The two lowest S° levels of four bosons on a centre of charge 6, by Lehmann's method

Four identical spinless bosons of unit mass and charge −1 move around a fixed charge Z = 6. In the continuum and in atomic units, H = Σᵢ(pᵢ²/2 − 6/rᵢ) + Σᵢ<ⱼ 1/rᵢⱼ. The sector S° has L = 0 and odd parity, with multiplets at E₁ ≤ E₂ ≤ …. Enclose E₁ and E₂.

Bounds and ranges are rounded outwards (lower ends down, upper ends up), with c and η rounded up. Gaps and the last table's ranges come from the printed numbers.

For a large nuclear charge Z, first-order perturbation theory gives:
order as Z → ∞ | configuration | energy | at Z = 6
1 | 93.3% 1s2p3p4p and 6.7% 1s2p3d4d | −(205/288)Z² + 0.6080Z | −21.98
2 | 93.3% 1s2p3d4d and 6.7% 1s2p3p4p | −(205/288)Z² + 0.6335Z | −21.82
3 | 95.5% 1s2p3p5p and 4.5% 1s2p3d5d | −(1261/1800)Z² + 0.5582Z | −21.87
At Z = 6 these estimates are out of order, so the labels needn't carry over.

Lehmann's method needs a proved count of the S° levels below some ρ. Bazley's inequality 1/r₁₂ ≥ P(P r₁₂ P)⁻¹P gives solvable Hamiltonians below H, where P projects on pairs from a set of hydrogenic and compact Slater-type orbitals. All omitted orbitals of each l are lowered to the first of them (marked ≥) and feel no repulsion, so the lowest state that uses one is infinitely degenerate, and caps every bound.
orbitals | states | cap (core + omitted orbitals) | E₁ ≥ | E₂ ≥ | E₃ ≥
no repulsion | – | – | −25.625 | −25.625 | −25.22
1s, 2p–5p, 3d–5d | 112 | P° + ≥4f, ≥4f at −23.510 | −23.510 | −23.510 | −23.510
1s, 2p–7p, 3d–7d, 4f–5f, 5g + 5 compact | 4412 | Pᵉ + ≥8p at −22.415 | −22.513 | −22.415 | −22.415
1s, 2p–8p, 3d–8d, 4f–5f, 5g + 5 compact | 6901 | Pᵉ + ≥9p at −22.356 | −22.513 | −22.413 | −22.357
1s, 2p–8p, 3d–8d, 4f–5f, 5g + 9 compact | 13166 | Pᵉ + ≥9p at −22.341 | −22.497 | −22.396 | −22.342
1s, 2p–8p, 3d–8d, 4f–5f, 5g + 14 compact | 23780 | Pᵉ + ≥9p at −22.334 | −22.489 | −22.389 | −22.334
1s, 2p–8p, 3d–8d, 4f–5f, 5g + 25 compact | 82864 | Pᵉ + ≥9p at −22.327 | −22.481 | −22.381 | −22.327

From above, 500 Gaussians exp(−Σ aᵢⱼ rᵢ·rⱼ) times u·(v × w), with u, v and w linear in the rᵢ, projected on S°, give E₁ ≤ −22.4675 and E₂ ≤ −22.3690. E₁ and E₂ are at least 0.086 apart; E₂ and E₃ are at least 0.042 apart. So exactly two levels lie below ρ = −22.327.

If (H − x)(H − ρ)/(H + c) is negative on a j-dimensional trial space, with H + c > 0, at least j levels lie between x and ρ. For normalized Ritz vectors ψᵢ with values Uᵢ, the inverse is needed only on Rᵢ = (H − Uᵢ)ψᵢ, and only from above (Goerisch). Split H into kinetic and potential energy, T + V. In this sector H ≥ −22.481, so a dilation gives 0.92T + V ≥ −22.481/0.92. Hence H + c ≥ 0.08(T + 4) for c = 24.76 ≥ 0.08 × 4 + 22.481/0.92. Heat kernels then give a matrix η ≥ ⟨Rᵢ,(T + 4)⁻¹Rⱼ⟩. As (ρ + c)/0.08 ≤ 30.5, level i loses about 30.5ηᵢᵢ/(ρ − Uᵢ) while that is well below the spacings. Otherwise a higher vector's loss can drag down the levels beneath it. The proved bounds solve the whole 2×2 problem, in ball arithmetic.
15 Gaussians (2.9 s): U = −22.428, −22.265. The last isn't below ρ, so this count gives no lower bound.
50 Gaussians (12 s):
  U₁ = −22.460, ‖R₁‖² = 67.2, η₁₁ = 0.00537, proved E₁ ≥ −24.23
  U₂ = −22.3571, ‖R₂‖² = 70.7, η₂₂ = 0.00825, proved E₂ ≥ −23.246
180 Gaussians (120 s):
  U₁ = −22.466, ‖R₁‖² = 19.7, η₁₁ = 4.82×10⁻⁴, proved E₁ ≥ −22.936
  U₂ = −22.3679, ‖R₂‖² = 22.9, η₂₂ = 9.98×10⁻⁴, proved E₂ ≥ −22.564
500 Gaussians (860 s):
  U₁ = −22.4675, ‖R₁‖² = 5.39, loss ≈ 30.5 × 5.95×10⁻⁵/0.141 = 0.013, proved E₁ ≥ −22.4812
  U₂ = −22.3690, ‖R₂‖² = 6.71, loss ≈ 30.5 × 1.18×10⁻⁴/0.0420 = 0.086, proved E₂ ≥ −22.4503

Lower bounds with 500 Gaussians, and gaps relative to binding energies of about 0.377 and 0.279:
method | E₁ | E₂
comparison Hamiltonian | −22.481 (3.6%) | −22.381 (4.3%)
Lehmann without the weight 1/(H + c) | −183 (43000%) | −60.7 (14000%)
one vector, ρ = the next comparison level | −22.4877 (5.4%) | −22.4512 (29%)
one vector, ρ = the bound just proved for the level above | −22.5616 (25%) | −22.4512 (29%)
both vectors together | −22.4812 (3.6%) | −22.4503 (29%)
For E₁, moving ρ from −22.381 to −22.327 by including the higher vector narrows the gap by a factor of 1.5.

Only a core of unnatural parity couples with a free boson to S°. The S° continuum starts at the lowest Pᵉ level of three bosons, which a separate calculation puts in [−22.091, −22.090]. The best enclosures follow, with each binding energy also written as 4.5/ν². The last two columns are the trial states', and uncertified.
i | Eᵢ | Eᵢ − E₁ | binding | ν | ⟨Σrᵢ⟩ | repulsion
1 | [−22.481, −22.4675] | 0 | [0.376, 0.391] | [3.392, 3.460] | 10.0 | 2.671
2 | [−22.381, −22.3690] | [0.086, 0.112] | [0.278, 0.291] | [3.932, 4.024] | 9.83 | 2.710